Quantum Max Cut on a graph with 6 vertices and 7 edges

On 6 qubits, hᵢⱼ = (1 − SWAPᵢⱼ)/2 projects on a singlet. Bound the top eigenvalue λ of Σ hᵢⱼ over the 7 edges 1–2, 2–3, 3–4, 3–6, 4–5, 4–6, 5–6.

Bounds are rounded outwards (lower ones down, upper ones up). Percentages come from the printed bounds, and the share of λ that the matching achieves is rounded down.

Any state's score bounds λ from below. A maximum cut, {1,3,5} | {2,4,6}, misses 4–6, and scores 6/2 as a product state. Singlets on the matching 1–2, 3–6, 4–5 leave 1/4 on the other edges, and score 3 + 4/4 = 4.

From above, a star of d edges has Σh ≤ (d+1)/2, so the positive parts of 2⟨h⟩ − 1 form a fractional matching. Its dual, yᵢ + yⱼ ≥ 1 with y = 1 on {2,4,6} (0 elsewhere), gives λ ≤ (7 + 3)/2 = 5.

Squares of Hermitian operators are nonnegative, and expand by h² = h and {hᵢⱼ, hᵢₖ} = (hᵢⱼ + hᵢₖ − hⱼₖ)/2.
  (5 − 4h₁₂ − 2h₂₃)² = 25 − 20h₁₂ − 12h₂₃ − 4h₁₃, weight 3
  (5 − h₂₃ − 3(h₃₄ + h₃₆))² = 25 − 6h₂₃ − 15(h₃₄ + h₃₆) − 1.5(h₂₄ + h₂₆) − 4.5h₄₆, weight 4
  (3 − 2(h₄₅ + h₄₆ + h₅₆))² = 9 − 6(h₄₅ + h₄₆ + h₅₆), weight 10
The weighted sum is ≥ 0, with constant 3×25 + 4×25 + 10×9 = 265. Dropping non-edges, each coefficient of −h should reach 60:
  1–2: 3×20 = 60
  2–3: 3×12 + 4×6 = 60
  3–4, 3–6: 4×15 = 60
  4–5, 5–6: 10×6 = 60
  4–6: 4×4.5 + 10×6 = 78
So λ ≤ 265/60 < 4.4167.

Diagonalization certifies 4.35078 ≤ λ ≤ 4.35079. Measured from the lower end, the stars are 15% off and these squares 1.5%. At level k of a hierarchy, a semidefinite program finds the best sum of squares of degree-k polynomials in Paulis or swaps:
  Pauli level 1 (11 moments): λ ≤ 5.5001, 26% off
  swap level 1 (38 moments): λ ≤ 4.35079, <0.001% off
  Pauli level 2 (38 moments): λ ≤ 4.35079, <0.001% off
  swap level 2 (47 moments, 0.1 s): λ ≤ 4.35079, <0.001% off

Total spin 3 scores 0. For each lower total spin S, the top eigenvalue, and its bound from swap level 1 with ⟨hS²⟩ = S(S+1)⟨h⟩ imposed:
  S = 2, irrep [5,1], dimension 6 − 1 = 5: x/2 ≈ 2.281, where x² − 5x + 2 = 0; bound 2.281
  S = 1, irrep [4,2], dimension 15 − 6 = 9: 3.626; bound 3.682
  S = 0, irrep [3,3], dimension 20 − 15 = 5: x/2 ≈ 4.351, where x² − 11x + 20 = 0; bound 4.351
Only S = 0 has a bound reaching λ.

By the printed squares alone, the matching achieves 4/4.4167 ≥ 90.5% of λ.